Finite-size gap criteria for a 4-state chain with a matrix-product ground state

On an infinite chain with the states |0⟩, |1⟩, |2⟩, |3⟩, Ω has amplitudes ⋯A(s₁)A(s₂)⋯, where
A(0) = [[1,−1], [−1,1]]
A(1) = [[1,1], [−1,1]]
A(2) = [[1,0], [0,0]]
A(3) = [[0,1], [0,1]]
In H = Σhᵢ, each h projects 2 adjacent sites on the kernel of their density matrix in Ω. Bound the bulk gap Δ.

All bounds are rounded outwards (lower ones down, upper ones up). The percentage width comes from the printed bounds, as does the percentage after “at least”, which is rounded down.

The entries of A(s₁)A(s₂) give the 2-site states that occur in Ω:
(1,1): 2|00⟩ + 2|01⟩ + |02⟩ + |12⟩ + |20⟩ + |21⟩ + |22⟩ − |30⟩ − |31⟩
(1,2): −2|00⟩ + 2|11⟩ + 2|13⟩ − |20⟩ + |21⟩ + |23⟩ + |30⟩ + |31⟩ + |33⟩
(2,1): −2|00⟩ − 2|01⟩ − |02⟩ − 2|10⟩ − 2|11⟩ − |12⟩ − |30⟩ − |31⟩
(2,2): 2|00⟩ + 2|10⟩ + |30⟩ + |31⟩ + |33⟩
They span 4 of 16 dimensions. Products of length 1 span all 2×2 matrices and 2 sites have exactly 4 zero-energy states. So on any longer stretch those differ only by their end indices, and Ω is the infinite chain's only one. The range of h is the orthogonal complement, spanned by these orthogonal vectors (squared norms in brackets):
φ₁ = |03⟩ (1)
φ₂ = |32⟩ (1)
φ₃ = |02⟩ − |12⟩ (2); φ₄ = |30⟩ − |31⟩ (2); φ₅ = |01⟩ − |02⟩ − |12⟩ (3); φ₆ = |13⟩ + |20⟩ − |21⟩ (3); φ₇ = |00⟩ − |10⟩ + |13⟩ − |20⟩ − |22⟩ − |23⟩ (6); φ₈ = |10⟩ − |11⟩ + |13⟩ + |21⟩ − |22⟩ + |23⟩ − 2|33⟩ (10); φ₉ = |00⟩ − 2|01⟩ − |02⟩ + |10⟩ + 2|11⟩ − |12⟩ + |13⟩ − |20⟩ + 3|22⟩ − |23⟩ − |30⟩ − |31⟩ − 2|33⟩ (30); φ₁₀ = 2|01⟩ + |02⟩ − 3|11⟩ + |12⟩ + |13⟩ − 5|20⟩ − 4|21⟩ + 3|22⟩ + 3|23⟩ (75); φ₁₁ = 2|00⟩ − 2|01⟩ − |02⟩ + 3|10⟩ + 5|11⟩ − |12⟩ − |13⟩ − 2|20⟩ − 3|21⟩ − 7|22⟩ + 7|23⟩ − 7|30⟩ − 7|31⟩ + 4|33⟩ (270); φ₁₂ = 22|00⟩ − 10|01⟩ − 5|02⟩ − 30|10⟩ + 10|11⟩ − 5|12⟩ − 8|13⟩ + 8|20⟩ + 4|22⟩ + 32|23⟩ + 13|30⟩ + 13|31⟩ − 10|33⟩ (3240)

H² is H plus anticommutators, and only those of overlapping terms can be negative. Projectors obey {h₁,h₂} ≥ −c(h₁ + h₂), where c² is the largest eigenvalue x < 1 of h₁h₂. Its distinct blocks with such an x above 0:
On the 63 states connected to |000⟩ h₁ and h₂ have ranks 47 and 47; x = 0.5611
So c ≤ 3/4: H² ≥ (1 − 2c)H has coefficient −1/2 and fails.

Finite-size criteria. Let εₘ be the least nonzero level of m consecutive terms. Here ε₄ ≥ 0.1580, so for weights wⱼ the translates of (Σwⱼhⱼ)² sum to at least ε₄(Σwⱼ)²H/4, by Cauchy–Schwarz. That sum counts the products of terms n apart with weight qₙ = Σwⱼwⱼ₊ₙ. Compared with q₁H², it lacks only products of commuting terms, which are ≥ 0, and h² = h bounds its excess.
Knabe's flat weights: w = (1, 1, 1, 1), q = (4, 3, 2, 1), so 3H² + H ≥ (4²/4)·0.1580H, which is empty unless ε₄ > 1/4.
Gosset and Mozgunov's j(m + 1 − j): w = (2, 3, 3, 2), q = (26, 21, 12, 4), so 21H² + 5H ≥ (10²/4)·0.1580H, which is empty unless ε₄ > 1/5.

The transfer map E(X) = ΣA(s)XA(s)ᵀ is [[3,0,0,3], [−2,2,0,1], [−2,0,2,1], [2,−2,−2,3]] on X₁₁,X₁₂,X₂₁,X₂₂. From (x − 2)(x − 6)(x² − 2x + 7) = 0 its top eigenvalue is λ = 6, with left eigenvector L = [[8,−3], [−3,6]] and right R = [[4,−1], [−1,4]]. The next in modulus is 2.65e^(±0.38πi), so the correlation length is 1.22.

Upper bound. Superpose, with phases zˣ = e^(ikx), the states in which site x has B in place of A, where B(0) = e₂₁ − e₂₂, B(1) = 3e₁₂ + e₂₁, B(2) = e₁₂, B(3) = 2e₁₂ + e₂₂ in matrix units eᵢⱼ. A term of H feels only the copies with B under it, and each φ with N ≠ 0 contributes:
φ | N = ⟨φ|BA + zAB⟩ | tr(N†LNR)/‖φ‖²
φ₁ | ze₁₂ − ze₂₂ | 80
φ₄ | −ze₁₂ − ze₂₂ | 16
φ₅ | −ze₁₁ + ze₁₂ + ze₂₁ − ze₂₂ | 200/3
φ₆ | 3e₁₂ + (1−z)e₂₂ | 88 + 8 cos k
φ₇ | (4−2z)e₁₁ + (−2+2z)e₁₂ + e₂₁ − ze₂₂ | 544/3 − 160 cos k
φ₈ | −e₁₁ + (1+z)e₁₂ + (−3−z)e₂₂ | 233/5 + (163/5) cos k
φ₉ | (−4+2z)e₁₁ + (2+z)e₁₂ + e₂₁ + (−4−2z)e₂₂ | 934/15 + (29/5) cos k
φ₁₀ | (18−5z)e₁₁ + (−12−z)e₁₂ + (3−z)e₂₁ − 2e₂₂ | 17174/75 − (1658/25) cos k
φ₁₁ | (9−6z)e₁₁ + (3+12z)e₁₂ + (20−6z)e₂₁ − 13e₂₂ | 407/5 + (8/5) cos k
φ₁₂ | −6ze₁₁ + (−12+63z)e₁₂ + (−32+18z)e₂₁ + (4+3z)e₂₂ | 2512/45 − (1384/45) cos k
The sum 907.1 − (47042/225) cos k, over λ²tr(LR) = 2232, is the energy per site: 0.3596 at k = π/3. Less their component −29/186 along Ω, copies 0,1,2,3 sites apart overlap by 1.39, 0.360, −0.156, −0.112, and the Fourier sum of all overlaps is the squared norm per site, 2.173. So Δ ≤ 0.166. The single mode Σₓe^(ikx)(Oₓ − ⟨O⟩)Ω with O = |1⟩⟨0| and k = 0 gives 0.722. Optimizing B on 1, 2, 3, 4 sites (12, 48, 192, 768 parameters, 4 s) gives Δ ≤ 0.147, 0.141, 0.140, 0.140 at k = π/3.

The lower bounds from each length follow, but no length makes a finite-size criterion positive. A semidefinite program also finds a γ for which H² − γH splits into positive m-term pieces and positive distant products, so Δ ≥ γ.
m | largest matrix | εₘ ≥ | unknowns in the program | γ | seconds
2 | 63 | 0.2509 | 57 | fails (≈ −0.050) | 0.05
3 | 256 | 0.1829 | 1771 | 0.116 | 4
4 | 1024 | 0.1580 | – | not run | 1

So 0.116 ≤ Δ ≤ 0.140, a width of 17% of the upper bound. The level ε₄ exceeds Δ by at least 12%.

Multiplying A(3) by t and rebuilding h gives these brackets, from γ on 3 terms and B on 3 sites:
t | correlation length | Δ
1/3 | 0.989 | 0.0984 to 0.120
1/2 | 1.03 | 0.104 to 0.129
1 | 1.22 | 0.116 to 0.140
2 | 1.42 | 0.0974 to 0.112
3 | 1.11 | 0.0943 to 0.104